Two-dimensional He₂³⁺ at a bond length of 0.6: a lower bound from the local energy, built term by term

An electron moves in the xz plane around two fixed nuclei on the z axis: A, of charge 2, at z = −0.3, and B, of charge 2, at z = 0.3. Its distances are a from A and b from B. E is the ground-state energy. In atomic units, without the constant Coulomb energy between A and B,
  H = −∇²/2 + V, with V = −2/a − 2/b.
A large variational calculation gives E ≈ −13.02551 (computed), and the continuum starts at 0. The task is to prove a lower bound without a basis set.

Use the elliptic coordinates λ = 5(a + b)/3 and μ = 5(a − b)/3, and let p = λ² − μ², so that λ ≥ 1, −1 ≤ μ ≤ 1 and V = −40λ/(3p). The lowest state is unique and has no nodes, so it is a function of λ and μ that is even in μ. With Δ = ∇²,
  |∇λ|² = 100(λ² − 1)/(9p), |∇μ|² = 100(1 − μ²)/(9p), ∇λ·∇μ = 0, Δλ = 100λ/(9p), Δμ = −100μ/(9p).

The local energy of φ = exp(−S) is
  W = Hφ/φ = V + ΔS/2 − |∇S|²/2.
For any state ψ of this form, integration by parts gives ⟨ψ|H − W|ψ⟩ = ∫|∇ψ − ψ∇φ/φ|²/2 ≥ 0, so E ≥ inf W (Barta's inequality). Here S must be finite inside the region. It may have cusps, but no kink across a line, which would add a delta function to W. W is concave in the coefficients of S, so optimizing them is a convex problem with one constraint for each configuration, and only a few constraints are active. Adding a multiple of f to S changes W at the rate Δf/2 − ∇S·∇f. It can raise the best bound by at most its coefficient times the sum of these rates, weighted by the active constraints' Lagrange multipliers. Limits are for ε → 0⁺. Where W diverges, the constraint is that its leading coefficient is not negative, and the rates are those of that coefficient. The rates use the printed coefficients. Multipliers and optimized values are only computed. The multipliers add up to 1, apart from those where W diverges, and negligible ones are left out. “Proved” means that W ≥ the bound, with its denominators cleared, was verified rigorously for all configurations by Bernstein subdivision. Proved bounds are rounded down, and the gaps and their percentages come from the bounds and E as printed.

Start with S = αλ, for which
  W = −50α²(λ² − 1)/(9p) + 10(5α − 12)λ/(9p).
With α = 2.4, E ≥ −32 is proved, which leaves a gap of 19 to the computed E.
At the optimum, the active constraints are:
  (1) λ = 2, μ = 1 (on the axis, 0.30 from B): W = −50α²/9 + 100α/27 − 80/9, multiplier 1
  (2) λ = 1 + ε, μ = 1 (at B): εW → 25α/9 − 20/3, multiplier 8.3

Each new term comes from a scan of simple ones, with constants sized from the variational wave function. Every candidate in turn is added, with all the coefficients roughly optimized, and one is picked by how much of the gap it closes, with a penalty for a long Δf. The other candidates shown are sampled afterwards, favouring those that gain, but leaving out any that beat it or nearly tie. Pairs of the candidates shown are tried too, though some may be skipped. A pair is kept only if it looks clearly better than those tried that include the term picked and have no tiny coefficient. The search also tries dropping a term that it added earlier, or changing any constant in it. These tries are reported only when they are adopted.

Round 1. About 30 candidates are tried for a term βf, including these:
  f = ln(4 + μ) + ln(4 − μ), Δf = 200(31μ² − 16)/(9(λ² − μ²)(μ² − 16)²).
  f = ln(0.5 + λ²), Δf = (200(2λ² − 1)/(0.5 + λ²) + 400(λ² − λ⁴)/(0.5 + λ²)²)/(9p).
  f = ln(2 + μ²), Δf = (200(1 − 2μ²)/(2 + μ²) + 400(μ⁴ − μ²)/(2 + μ²)²)/(9p).
  f = 1/λ, Δf = 100(1/λ − 2/λ³)/(9p).
With all the coefficients optimized again:
  f | rates at (1), (2) | weighted sum | best β | bound
  ln(4 + μ) + ln(4 − μ) | 0.25, 0.37 | 3.3 | 7.9 | −14.3
  ln(0.5 + λ²) | −22, 3.7 | 8.7 | no gain (meaning under about 1% of what is left to gain)
  ln(2 + μ²) | −1.2, −1.9 | −17 | −1.5 | −13.6
  1/λ | 7.1, −2.8 | −16 | no gain
Keep ln(2 + μ²), so that S = αλ + β ln(2 + μ²).
With β = −1.474 and α = 1.43, E ≥ −13.66 is proved, which leaves a gap of 0.63.
At the optimum, the active constraints are:
  (1) λ = 1.19, μ = 0 (in the midplane): multiplier 0.69
  (2) λ = 1.19, μ = 1 (on the axis, 0.057 from B): multiplier 0.31
Constraint (1) lies on μ = 0, where
  W = 50β/(9λ²) − 50α²(λ² − 1)/(9λ²) + 10(5α − 12)/(9λ).

Round 2. About 30 candidates are tried for a term γf, including these:
  f = μ⁴/λ², Δf = 200(2μ²/λ² − μ⁴/λ⁴ − 2μ⁴/λ²)/(3p).
  f = ln(1 + λ), Δf = (100λ/(1 + λ) − 100(λ² − 1)/(1 + λ)²)/(9p).
  f = ln(5 + λ² − μ²), Δf = (400(λ² − μ² − λ⁴ + μ⁴)/(5 + λ² − μ²)² − 400(1 − λ² − μ²)/(5 + λ² − μ²))/(9p).
  f = μ², Δf = 200(1 − 2μ²)/(9p).
  f = ln(4 + μ) + ln(4 − μ).
With all the coefficients optimized again:
  f | rates at (1), (2) | weighted sum | best γ | bound
  μ⁴/λ² | 0, −21 | −6.5 | −0.039 | −13.54
  ln(1 + λ) | −0.34, −1.2 | −0.61 | −0.26 | −13.50
  ln(5 + λ² − μ²) | −0.94, 5.9 | 1.2 | 0.39 | −13.41
  μ² | 7.8, −27 | −3.0 | −0.17 | −13.20
  ln(4 + μ) + ln(4 − μ) | −0.49, 1.8 | 0.22 | 2.2 | −13.21
Keep μ², so that S = αλ + β ln(2 + μ²) + γμ².
With γ = −0.17, β = −1.02 and α = 1.4, E ≥ −13.204 is proved, which leaves a gap of 0.18.
At the optimum, the active constraints are:
  (1) λ = 1.195, μ = 0.9 (0.089 from B): multiplier 0.61
  (2) λ = 1.2, μ = 0 (in the midplane): W = −275α²/162 + 125α/27 + 625β/162 + 625γ/81 − 100/9, multiplier 0.39

Round 3. About 25 candidates are tried for a term δf, including these:
  f = ln(5 + λ²), Δf = (200(2λ² − 1)/(5 + λ²) + 400(λ² − λ⁴)/(5 + λ²)²)/(9p).
  f = ln(0.5 + μ²), Δf = (200(1 − 2μ²)/(0.5 + μ²) + 400(μ⁴ − μ²)/(0.5 + μ²)²)/(9p).
  f = 1/λ², Δf = 200(2/λ² − 3/λ⁴)/(9p).
  f = ln(1 + λ).
With all the coefficients optimized again:
  f | rates at (1), (2) | weighted sum | best δ | bound
  ln(5 + λ²) | 0.65, 0.25 | 0.49 | 0.29 | −13.056
  ln(0.5 + μ²) | −7.2, 15 | 1.5 | 0.0043 | −13.196
  1/λ² | 11, 5.1 | 8.7 | 0.016 | −13.091
  ln(1 + λ) | −0.81, −0.41 | −0.65 | −0.27 | −13.036
Keep ln(1 + λ), so that S = αλ + β ln(2 + μ²) + γμ² + δ ln(1 + λ).
With δ = −0.269, γ = −0.17, β = −1.0006 and α = 1.5287, E ≥ −13.0363 is proved, which leaves a gap of 0.011.
At the optimum, the active constraints are:
  (1) λ = 1.5, μ = 0 (in the midplane): multiplier 0.64
  (2) λ = 1.5, μ = 0.9 (0.18 from B): multiplier 0.2
  (3) λ = 1, μ = 0.9 (between A and B, 0.030 from B): multiplier 0.16
Constraint (3) lies on λ = 1, where
  W = 100γ/9 + 5(10α + 5δ − 24)/(9(1 − μ²)) − 100γμ²/(9(1 − μ²)) − 100βμ²/(9(1 − μ²)(2 + μ²)) + 100β/(9(2 + μ²)) − 200βμ²/(9(2 + μ²)²) − 50(2γμ + 2βμ/(2 + μ²))²/9.

Round 4. About 16 candidates are tried for a term ηf, including these:
  f = μ²/λ, Δf = 100(2/λ − 2μ²/λ³ − 3μ²/λ)/(9p).
  f = ln(0.5 + λ² − μ²), Δf = (400(λ² − μ² − λ⁴ + μ⁴)/(0.5 + λ² − μ²)² − 400(1 − λ² − μ²)/(0.5 + λ² − μ²))/(9p).
  f = ln(0.5 + λ + μ) + ln(0.5 + λ − μ), Δf = (100(λ − μ)/(0.5 + λ + μ) + 100(μ² − λ²)/(0.5 + λ + μ)² + 100(λ + μ)/(0.5 + λ − μ) + 100(μ² − λ²)/(0.5 + λ − μ)²)/(9p).
  f = ln(0.5 + μ²).
  f = μ⁶, Δf = 200(5μ⁴ − 6μ⁶)/(3p).
  f = 1/(1.3 + μ) + 1/(1.3 − μ), Δf = (100μ/(1.3 + μ)² + 200(1 − μ²)/(1.3 + μ)³ − 100μ/(1.3 − μ)² + 200(1 − μ²)/(1.3 − μ)³)/(9p).
With all the coefficients optimized again:
  f | rates at (1), (2), (3) | weighted sum | best η | bound
  μ²/λ | 3.3, 3.6, −41 | −3.7 | no gain
  ln(0.5 + λ² − μ²) | −8.8, −18, 72 | 2.3 | no gain
  ln(0.5 + λ + μ) + ln(0.5 + λ − μ) | −7.8, −14, 64 | 2.4 | no gain
  ln(0.5 + μ²) | 9.9, −3.1, −24 | 1.9 | 0.0054 | −13.0291
  μ⁶ | 0, 7.0, 53 | 9.9 | 0.00087 | −13.0276
  1/(1.3 + μ) + 1/(1.3 − μ) | 4.5, 10, 79 | 18 | 0.00041 | −13.0304
Keep μ⁶, so that S = αλ + β ln(2 + μ²) + γμ² + δ ln(1 + λ) + ημ⁶.
With η = 0.00086, δ = −0.269, γ = −0.17885, β = −0.98084 and α = 1.52807, E ≥ −13.0277 is proved, which leaves a gap of 0.0022.

In all, S = 1.52807λ − 0.98084 ln(2 + μ²) − 0.17885μ² − 0.269 ln(1 + λ) + 0.00086μ⁶
gives E ≥ −13.0277. The gap is 0.012% of the first one, and 0.017% of the binding energy. Optimized, all the terms give −13.0276, and leaving out one that was added earlier would give:
  without ln(2 + μ²): −13.38
  without μ²: −13.207
  without ln(1 + λ): −13.194